A trapped particle with a non-parabolic dispersion

(a) A particle in three dimensions has the energy K + 4r², with ħ = 1 and K = 16p⁴ − 36p², where p is the size of its momentum. Enclose its lowest level with angular momentum ℓ = 1, written 4E₀.
(b) As in (a), with ℓ = 3.

Bounds are rounded outwards (lower ones down, upper ones up). Gaps and percentages come from the rounded numbers as printed.

(a) In momentum space the trap acts as the kinetic energy and K as the potential. Renaming p as r and dividing by 4 gives H = −∇² + V. Here V = 4r⁴ − 9r². Writing ψ = rYf(r), with Y a spherical harmonic, makes f a radial function in 5 dimensions, with ∇²f = f″ + 4f′/r and weight r⁴.

For real W(r), integrating ‖f′ + Wf‖² by parts gives H = A†A + U, with A = d/dr + W and U = V + div W − W², where div W = W′ + 4W/r (it is enough to treat f that vanish near r = 0). As A†A ≥ 0, E₀ ≥ inf U, and a number lies under U if the difference can be written with no negative term.

With W = ar², U = (4 − a²)r⁴ − 9r² + 6ar, and inf U is largest near a = 1.73. For W = r²,
  div W = 6r and W² = r⁴
  U = 3r⁴ − 9r² + 6r
  U = r(r − 1)²(3r + 6) ≥ 0
so E₀ ≥ 0.

With W = kr² + br + a/r, U = (4 − k²)r⁴ − 2bkr³ − (b² + 9)r² + (6k − 2ak)r + 5b − 2ab + (3a − a²)/r², and inf U is largest near a = 0.118, b = −0.658 and k = 2.00. For W = 2r² − 2r/3 + 1/(8r),
  div W = 12r − 10/3 + 3/(8r²) and W² = 4r⁴ − 8r³/3 + 4r²/9 + r/2 − 1/6 + 1/(64r²)
  U = 8r³/3 − 85r²/9 + 23r/2 − 19/6 + 23/(64r²)
  r²(U − 377/200) = 8r⁵/3 − 85r⁴/9 + 23r³/2 − 3031r²/600 + 23/64 = (r − 5/4)²[(8/3)r(r − 5/8)² + (5/9)(r − 47/80)² + 2107/979200] + (256/3825)(r − 235/256)² ≥ 0
so E₀ ≥ 377/200 = 1.885.

Upper bound. The mean energy of any trial state is at least E₀. The state f = e^(−ar²/2) has ⟨rⁿ⁺²⟩/⟨rⁿ⟩ = (n + 5)/(2a), and kinetic energy 5a/2. So ⟨H⟩ = 5a/2 + 35/a² − 45/(2a), which has a minimum near a = 2.09, and a = 2 gives E₀ ≤ 5 + 35/4 − 45/4 = 5/2 = 2.5.

A more flexible state does better. Take f = (1 + 2r²)φ with φ = e^(−3r²/2), so that f′/φ = r − 6r³. Averaging over the normalized φ², ⟨rⁿ⁺²⟩/⟨rⁿ⟩ = (n + 5)/6, so ⟨r²⟩ = 5/6, ⟨r⁴⟩ = 35/36, ⟨r⁶⟩ = 35/24 and ⟨r⁸⟩ = 385/144. Then
  norm = ⟨4r⁴ + 4r² + 1⟩ = 35/9 + 10/3 + 1 = 74/9
  kinetic = ⟨36r⁶ − 12r⁴ + r²⟩ = 105/2 − 35/3 + 5/6 = 125/3
  potential = ⟨16r⁸ − 20r⁶ − 32r⁴ − 9r²⟩ = 385/9 − 175/6 − 280/9 − 15/2 = −25
and E₀ ≤ (125/3 − 25)/(74/9) = 75/37 < 2.028.

So 1.885 ≤ E₀ ≤ 2.028, a gap of 2.0% of the height above the bottom of the well (7.01). Numerically (uncertified) E₀ ≈ 1.9508. On the same scale the lower bounds 0.000 and 1.885 miss it by 28% and 0.94%, and the upper bounds 2.500 and 2.028 by 7.8% and 1.1%.

(b) Here V = 4r⁴ − 9r². Writing ψ = r³Yf(r), with Y a spherical harmonic, makes f a radial function in 9 dimensions, with ∇²f = f″ + 8f′/r and weight r⁸.

For real W(r), integrating ‖f′ + Wf‖² by parts gives H = A†A + U, with A = d/dr + W and U = V + div W − W², where div W = W′ + 8W/r (it is enough to treat f that vanish near r = 0).

With W = ar, U = 4r⁴ − (a² + 9)r² + 9a, and inf U is largest near a = 2.42. For W = 5r/2,
  div W = 45/2 and W² = 25r²/4
  U = 4r⁴ − 61r²/4 + 45/2
  U − 63/8 = 4r⁴ − 61r²/4 + 117/8 = 4(r² − 61/32)² + 23/256 ≥ 0
so E₀ ≥ 63/8 = 7.875.

With W = kr² + br + a, U = (4 − k²)r⁴ − 2bkr³ − (2ak + b² + 9)r² + (10k − 2ab)r + 9b − a² + 8a/r, and inf U is largest near a = 0.571, b = −0.604 and k = 2.00. For W = 2r² − 3r/5 + 17/30,
  div W = 20r − 27/5 + 68/(15r) and W² = 4r⁴ − 12r³/5 + 197r²/75 − 17r/25 + 289/900
  U = 12r³/5 − 872r²/75 + 517r/25 − 5149/900 + 68/(15r)
  r(U − 5129/500) = 12r⁴/5 − 872r³/75 + 517r²/25 − 35953r/2250 + 68/15 = (r − 9/10)²[(12/5)(r − 137/90)² + 2857/292500] + (11449/877500)(r − 1353/1070)² ≥ 0
so E₀ ≥ 5129/500 = 10.258.

Upper bound. Take f = φ = r^(3/2) e^(−7r²/4), so that f′/φ = 3/(2r) − 7r/2. Averaging over the normalized φ², ⟨rⁿ⁺²⟩/⟨rⁿ⟩ = (n + 12)/7, so ⟨1/r²⟩ = 7/10, ⟨r²⟩ = 12/7 and ⟨r⁴⟩ = 24/7. Then
  kinetic = ⟨49r²/4 − 21/2 + 9/(4r²)⟩ = 21 − 21/2 + 63/40 = 483/40
  potential = ⟨4r⁴ − 9r²⟩ = 96/7 − 108/7 = −12/7
and E₀ ≤ 483/40 − 12/7 = 2901/280 < 10.361.

So 10.258 ≤ E₀ ≤ 10.361, a gap of 0.67% of the height above the bottom of the well (15.3). Numerically (uncertified) E₀ ≈ 10.2803. On the same scale the lower bounds 7.875 and 10.258 miss it by 16% and 0.15%, and the upper by 0.53%.